Density-matrix conditions for a C₁₀H₁₀ non-Kekulé diradical with one triangle in the Hubbard model

The molecule is C₁₀H₁₀, with the SMILES [CH2]C(=C)C=C1C=C1C([CH2])=C. Its 10 carbons, numbered in that order, have one π orbital each, and the 10 bonds are 1–2–3, 4–5–6–7–8–9, 2–4, 5–7 and 8–10. The Hamiltonian is H = −t Σ hᵢⱼ + U Σ nᵢ↑nᵢ↓, where hᵢⱼ = Σσ (c†ᵢσ cⱼσ + h.c.) hops along a bond. Here t = 1 and U = 4, so energies are in units of t.

We bound E₀, the lowest energy of this finite lattice model with 10 π electrons and any spin, by minimizing ⟨H⟩ under conditions that every two-electron density matrix obeys. The dual solutions are verified in interval arithmetic.

Bounds are rounded outwards (lower ones down, upper ones up, after a tiny safety margin that can shift even round values). Gaps, gains and their percentages come from the printed numbers.

The Hückel levels are −2.420, −1.758, −1.335, −0.222, 0 (twice), 0.744, 1.179, 1.811 and 2, so 10 free electrons leave an open shell, with two in the two orbitals at 0. The best determinant found, which breaks spin symmetry with |n↑ − n↓| up to 0.89, gives E₀ ≤ −4.269 and a Lanczos vector of spin 0 over 63,504 determinants gives E₀ ≤ −5.187, a correlation energy of 0.918.

Averaged over spin rotations and the four permutations of the atoms that preserve H, the one- and two-electron density matrices have 1331 distinct entries, which fix ⟨H⟩ and are tied by ⟨Σnᵢ⟩ = 10 and ⟨c†c(Σnᵢ − 10)⟩ = 0. Condition D asks for ⟨A†A⟩ ≥ 0 for every combination A of products cc, which gives blocks of 55 singlet and 45 triplet pairs. Alone, it lets all 45 electron pairs take the ground state of two electrons with the one-body terms divided by 9. That energy is at least −0.4699 for a singlet and −0.4642 for a triplet, so E₀ ≥ 45×(−0.4699) = −21.1455. This puts 7.95 electrons in one orbital.

Q does the same for c†c†, and G for c†c less a constant, with 100 charge and 100 spin operators. T1 and T2 ask for ⟨A†A + AA†⟩ ≥ 0 with A made of ccc or of c†cc, in which three-electron terms cancel; T2 has 1000 spin-½ and 450 spin-3/2 operators. Symmetry splits the blocks further.

conditions | largest block | seconds | E₀ ≥ | gap/correlation energy
DQ | 38 | 2.2 | −7.574 | 260%
DG | 66 | 5.2 | −5.736 | 60%
DQG | 66 | 5.9 | −5.627 | 48%
DQG + T1 | 184 | 19 | −5.385 | 22%
DQG + T2 terms within a bond | 66 | 6.0 | −5.623 | 47%
DQG + T2 terms on any two atoms | 182 | 9.0 | −5.457 | 29%
DQG + T1 + T2 | 560 | 220 | −5.292 | 11%

The optima found violate the missing conditions by these lowest eigenvalues, for A with a unit vector of coefficients over distinct products of spin orbitals.

optimum | Q (singlet, triplet) | G (charge, spin) | T1 (spin ½, 3/2) | T2 (spin ½, 3/2)
D | −3.7, −3.7 | −13, −32 | −3.9, −3.9 | −32, −32
DQ | imposed | −0.73, −0.55 | −0.21, −0.11 | −0.75, −0.61
DG | −0.096, −0.011 | imposed | −0.11, −0.041 | −0.13, −0.062
DQG | imposed | imposed | −0.058, −0.041 | −0.077, −0.057
DQG + T1 | imposed | imposed | imposed | −0.025, −0.026

A most violated T2 operator at the DQG optimum has 0.1%, 64.0% and 35.9% of its weight on one, two and three atoms. Of the 0.335 that T1 and T2 gain together, T1 alone brings 72% and T2 within bonds 1%. Taking one block out of DQG lowers its unrounded bound by 0.347 for G's spin block, 0.130 for G's charge block, 0.100 for Q's singlets and 0.086 for D's singlets, and by under 0.001 for D's triplets or Q's triplets. Some of the uncertified optimal moments compare with the symmetry-averaged trial state's as follows.

moment | DQ | DQG | all five | trial state
⟨n₁⟩ | 1.012 | 1.010 | 1.007 | 1.006
⟨n₂⟩ | 1.013 | 1.014 | 1.010 | 1.009
⟨n₄⟩ | 1.048 | 1.043 | 1.043 | 1.051
⟨n₅⟩ | 1.008 | 0.988 | 1.005 | 1.022
⟨n₆⟩ | 0.953 | 0.956 | 0.951 | 0.944
⟨n₁↑n₁↓⟩ | 0.044 | 0.057 | 0.059 | 0.060
⟨n₂↑n₂↓⟩ | 0.071 | 0.120 | 0.127 | 0.125
⟨n₄↑n₄↓⟩ | 0.081 | 0.116 | 0.125 | 0.134
⟨n₅↑n₅↓⟩ | 0.064 | 0.094 | 0.113 | 0.123
⟨n₆↑n₆↓⟩ | 0.034 | 0.064 | 0.071 | 0.074
⟨h₁₂⟩ | 1.121 | 0.957 | 0.968 | 0.988
⟨h₂₄⟩ | 0.646 | 0.812 | 0.750 | 0.664
⟨h₄₅⟩ | 1.418 | 1.103 | 1.191 | 1.295
⟨h₅₆⟩ | 0.609 | 0.738 | 0.668 | 0.585
⟨h₅₇⟩ | 0.454 | 0.585 | 0.483 | 0.395
⟨S₁·S₂⟩ | −0.813 | −0.351 | −0.336 | −0.343
⟨S₂·S₄⟩ | −0.262 | −0.215 | −0.185 | −0.133
⟨S₄·S₅⟩ | −1.114 | −0.369 | −0.418 | −0.475
⟨S₅·S₆⟩ | −0.206 | −0.197 | −0.132 | −0.082
natural occupation 4 | 1.763 | 1.433 | 1.480 | 1.585
natural occupation 5 | 1.020 | 1.022 | 1.002 | 1.000
natural occupation 6 | 0.995 | 1.006 | 1.001 | 1.000
natural occupation 7 | 0.213 | 0.469 | 0.452 | 0.383

As U varies, the first three rungs give these lower bounds.

U | best determinant | trial spin | E₀ ≤ | DQ | DG | DQG | last gap/correlation energy
−4 | −24.501 | 0 | −25.533 | −180.001 | −25.996 | −25.864 | 32%
1 | −9.204 | 0 | −9.349 | −9.861 | −9.435 | −9.407 | 40%
2 | −7.101 | 0 | −7.609 | −8.866 | −7.871 | −7.796 | 37%
4 | −4.269 | 0 | −5.187 | −7.574 | −5.736 | −5.627 | 48%
8 | −2.224 | 1 | −2.953 | −6.075 | −3.590 | −3.501 | 75%
16 | −1.122 | 1 | −1.536 | −4.500 | −1.992 | −1.951 | 100%